Beyond T2 with three-electron density matrices: methyl vinyl ketone (C₄H₆O) with C2–C3 at 2.1 Å, (6e, 6o)

The model geometry is Cs, with these bond lengths in Å: C1–C2 1.33; C2–C3 1.48; C3–C4 1.51; C3–O 1.21; C1–H1 1.08; C1–H2 1.08; C2–H3 1.08; C4–H4 1.09; C4–H5, C4–H6 1.09. Angles: C3–C2–C1 121°, C4–C3–C2 114°, O–C3–C2 123°, H3–C2–C1 122°, H1–C1–C2 120°, H2–C1–C2 123°, H4–C4–C3 110°, H5–C4–C3 110°. Dihedrals: H5–C4–C3–C2 59°, C4–C3–C2–C1 180°, O–C3–C2–C1 0°, C3–C2–C1–H1 0°, H2–C1–C2–C3 180°, H4–C4–C3–C2 180°, H3–C2–C1–H1 180°. From there C2–C3 is set to 2.1 Å, the pieces moving rigidly. H is the Coulomb Hamiltonian of 6 electrons in the 6 natural orbitals of a ¹A′ CASSCF/6-31G solution, with 16 inner orbitals (14 a′, 2 a″) kept full. This finite model is defined by its integrals in double precision, and its lower bounds say nothing about the continuum.

Orbitals (Cs labels; main atomic weights):
1 (a′): σ(C3–O); O 2p 65%, C3 2p 21%
2 (a″): π(C3–O); O 2p 64%, C3 2p 35%
3 (a′): σ(C2–C3); C2 2p 40%, C3 2p 33%
4 (a′): σ*(C2–C3); C2 2p 34%, C3 2p 28%, C3 2s 17%
5 (a″): π*(C3–O); C3 2p 60%, O 2p 34%
6 (a′): σ*(C3–O); C3 2p 37%, O 2p 23%, C3 2s 15%, non-valence 11%

The determinant Φ with occupations |222000⟩ lies at −229.6114 hartree. E is H's lowest singlet eigenvalue, in millihartree (mEh) from there, and −E will be called the correlation energy. How much of the gap that the two-electron conditions leave do the four three-electron conditions close, and which of them matter?

Energy bounds are rounded outwards (lower ones down, upper ones up). The gaps and percentages that follow come from the printed numbers.

⟨H⟩ is linear in the one- and two-electron density matrices (the moments), so its minimum under conditions that every state obeys is a lower bound, here certified in interval arithmetic. The minimizing moments are called the optimum. With annihilators a, occupations n = a†a and their total N, ⟨B†B⟩ ≥ 0 for any linear combination B of monomials aa (D), a†a† (Q) or a†a (G). For aaa (T1) or a†aa (T2), the three-electron terms cancel in ⟨B†B + BB†⟩ ≥ 0. The moments are spin-invariant, and obey the sum rules ⟨X(N − 6)⟩ = ⟨XS_z⟩ = 0 for X = 1 or a†a.

Full CI (95 ¹A′ functions) gives a state Ψ with the leading weights |222000⟩ 0.909, |220200⟩ 0.042, |202020⟩ 0.027, |112011⟩ 0.010, |022002⟩ 0.0033, |211110⟩ 0.0023. Ψ proves E ≤ −116.8843 and is numerically exact, so a lower bound's gap to that is its own slack. With two-electron moments alone:
conditions | E ≥ | gap | gap over −E | seconds
DQG | −123.35 | 6.4657 | 5.5% | 0.07
DQG+T1 | −118.662 | 1.7777 | 1.5% | 0.1
DQG+T1+T2 | −117.167 | 0.2827 | 0.24% | 0.6

T1 and T2 each ask only that a sum of two squares be positive. With three-electron moments as further unknowns, each square can be held positive alone: ⟨B†B⟩ ≥ 0 for B of type aaa (D3) and a†a†a† (Q3), which add up to T1, and a†aa (E3) and a†a†a (F3), which add up to T2. The sum rules, now also with X = a†a†aa, tie the 20 electron triples to the 15 pairs. The unknowns grow from 204 to 1,579, and the new conditions are matrices of these sizes, by spatial symmetry.
operators | a′ | a″
D3, Q3, spin 1/2 | 36 | 34
D3, Q3, spin 3/2 | 8 | 12
E3, F3, spin 1/2 | 112 | 104
E3, F3, spin 3/2 | 44 | 46

Each line below adds some of them to DQG+T1+T2. An eigenvalue is the least value of a condition's mean square over B with coefficients of norm 1, and the last column has those below −10⁻⁵ of the conditions left out, at the optimum found. That optimum is uncertified. Its three-electron moments do not enter ⟨H⟩ and need not be unique, so one violated inequality can sometimes be mended at no cost, even where the whole condition cannot.
added | E ≥ | gap over −E | share of the DQG+T1+T2 gap closed | seconds | eigenvalues
D3 and Q3 | −117.166 | 0.24% | 0.4% | 4.9 | E3 −0.0020, F3 −0.0022
E3 | −116.9113 | 0.023% | 90% | 4.6 | Q3 −0.00020, F3 −0.00032
F3 | −116.9203 | 0.031% | 87% | 4.9 | D3 −0.00032, E3 −0.00047
E3 and F3 | −116.8893 | 0.0043% | 98% | 6.5 | –
all four | −116.8890 | 0.0040% | 98% | 6.2 | –

With D3 and Q3, the optimum violates F3, for example on orbitals 1 [σ(C3–O)], 2 [π(C3–O)], 4 [σ*(C2–C3)], 5 [π*(C3–O)] and 6 [σ*(C3–O)]. Take B₁ = a†₅↑a†₆↑a₆↓, B₂ = a†₄↑a†₅↑a₄↓ and B₃ = a†₁↑a†₂↑a₆↓.
rounded mean of | Ψ | optimum
B₁†B₁ = (1−n₅↑)(1−n₆↑)n₆↓ = n₆↓ − n₅↑n₆↓ − n₆↑n₆↓ + n₅↑n₆↑n₆↓ | 0.00231 | 0.00216
B₂†B₂ = (1−n₄↑)n₄↓(1−n₅↑) | 0.00080 | 0.00087
B₃†B₃ = (1−n₁↑)(1−n₂↑)n₆↓ | 0.00042 | 0.00027
B₁†B₂ = −(1−n₅↑)a†₄↑a†₆↓a₆↑a₄↓ | 0.00058 | 0.00059
B₁†B₃ = n₆↓a†₁↑a†₂↑a₆↑a₅↑ | 0.00081 | 0.00048
B₂†B₃ = a†₄↓a₅↑a₄↑a†₁↑a†₂↑a₆↓ = a†₁↑a†₂↑a†₄↓a₆↓a₅↑a₄↑ | −0.00005 | −0.00046
For B = B₁ − B₂ − 2B₃, the last column gives ⟨B†B⟩ = 0.00216 + 0.00087 + 4×0.00027 − 2×0.00059 − 4×0.00048 − 4×0.00046 = −0.00083, against 0.00019 in Ψ. T2 lets this pass, because the optimum's ⟨BB†⟩ is about 3.7, which makes up for it. Imposing this 3×3 block alone gains next to nothing.

With F3, the optimum violates E3, for example on orbitals 1 [σ(C3–O)], 2 [π(C3–O)], 3 [σ(C2–C3)], 4 [σ*(C2–C3)], 5 [π*(C3–O)] and 6 [σ*(C3–O)]. Take B₁ = a†₅↓a₃↓a₃↑, B₂ = a†₅↓a₄↓a₄↑, B₃ = a†₂↓a₁↓a₁↑ and B₄ = a†₂↓a₆↓a₆↑.
rounded mean of | Ψ | optimum
B₁†B₁ = n₃↑n₃↓(1−n₅↓) = n₃↑n₃↓ − n₃↑n₃↓n₅↓ | 0.919085 | 0.919020
B₂†B₂ = n₄↑n₄↓(1−n₅↓) | 0.042306 | 0.042324
B₃†B₃ = n₁↑n₁↓(1−n₂↓) | 0.029605 | 0.029597
B₄†B₄ = (1−n₂↓)n₆↑n₆↓ | 0.000547 | 0.000568
B₁†B₂ = (1−n₅↓)a†₃↑a†₃↓a₄↓a₄↑ | −0.196607 | −0.196658
B₁†B₃ = a†₃↑a†₃↓a₅↓a†₂↓a₁↓a₁↑ = −a†₂↓a†₃↑a†₃↓a₅↓a₁↓a₁↑ | 0.000133 | 0.000126
B₁†B₄ = a†₃↑a†₃↓a₅↓a†₂↓a₆↓a₆↑ = −a†₂↓a†₃↑a†₃↓a₆↓a₆↑a₅↓ | 0.000182 | 0.000262
B₂†B₃ = a†₄↑a†₄↓a₅↓a†₂↓a₁↓a₁↑ = −a†₂↓a†₄↑a†₄↓a₅↓a₁↓a₁↑ | −0.000072 | −0.000028
B₂†B₄ = a†₄↑a†₄↓a₅↓a†₂↓a₆↓a₆↑ = −a†₂↓a†₄↑a†₄↓a₆↓a₆↑a₅↓ | 0.000000 | −0.000326
B₃†B₄ = (1−n₂↓)a†₁↑a†₁↓a₆↓a₆↑ | −0.003270 | −0.003347
For B = 3B₁ + 14B₂ + 2B₃ + 15B₄, the last column gives ⟨B†B⟩ = 9×0.919020 + 196×0.042324 + 4×0.029597 + 225×0.000568 − 84×0.196658 + 12×0.000126 + 90×0.000262 − 56×0.000028 − 420×0.000326 − 60×0.003347 = −0.020616, against 0.107992 in Ψ. T2 lets this pass, because the optimum's ⟨BB†⟩ is about 217, which makes up for it. Imposing this 4×4 block alone gains next to nothing.

The optima can be compared with Ψ. In this selection, n with no arrow counts both spins, and S is an orbital's spin.
rounded mean of | Ψ | all four | DQG+T1+T2 | DQG
n₁ | 1.978 | 1.978 | 1.977 | 1.975
n₂ | 1.928 | 1.928 | 1.927 | 1.918
n₃ | 1.908 | 1.908 | 1.908 | 1.903
n₄ | 0.093 | 0.093 | 0.093 | 0.097
n₅ | 0.073 | 0.073 | 0.073 | 0.083
n₆ | 0.021 | 0.021 | 0.022 | 0.023
a†₄↑a†₄↓a₃↓a₃↑ | −0.204 | −0.204 | −0.204 | −0.208
a†₅↑a†₅↓a₂↓a₂↑ | −0.164 | −0.164 | −0.164 | −0.173
a†₆↑a†₆↓a₁↓a₁↑ | −0.061 | −0.061 | −0.062 | −0.068
S₂·S₅ | −0.008 | −0.008 | −0.007 | −0.006
S₁·S₆ | −0.007 | −0.007 | −0.007 | −0.007

So −116.8890 ≤ E ≤ −116.8843. The three-electron conditions divide the gap by about 0.2827/0.0047 = 60, for 10 times the run time.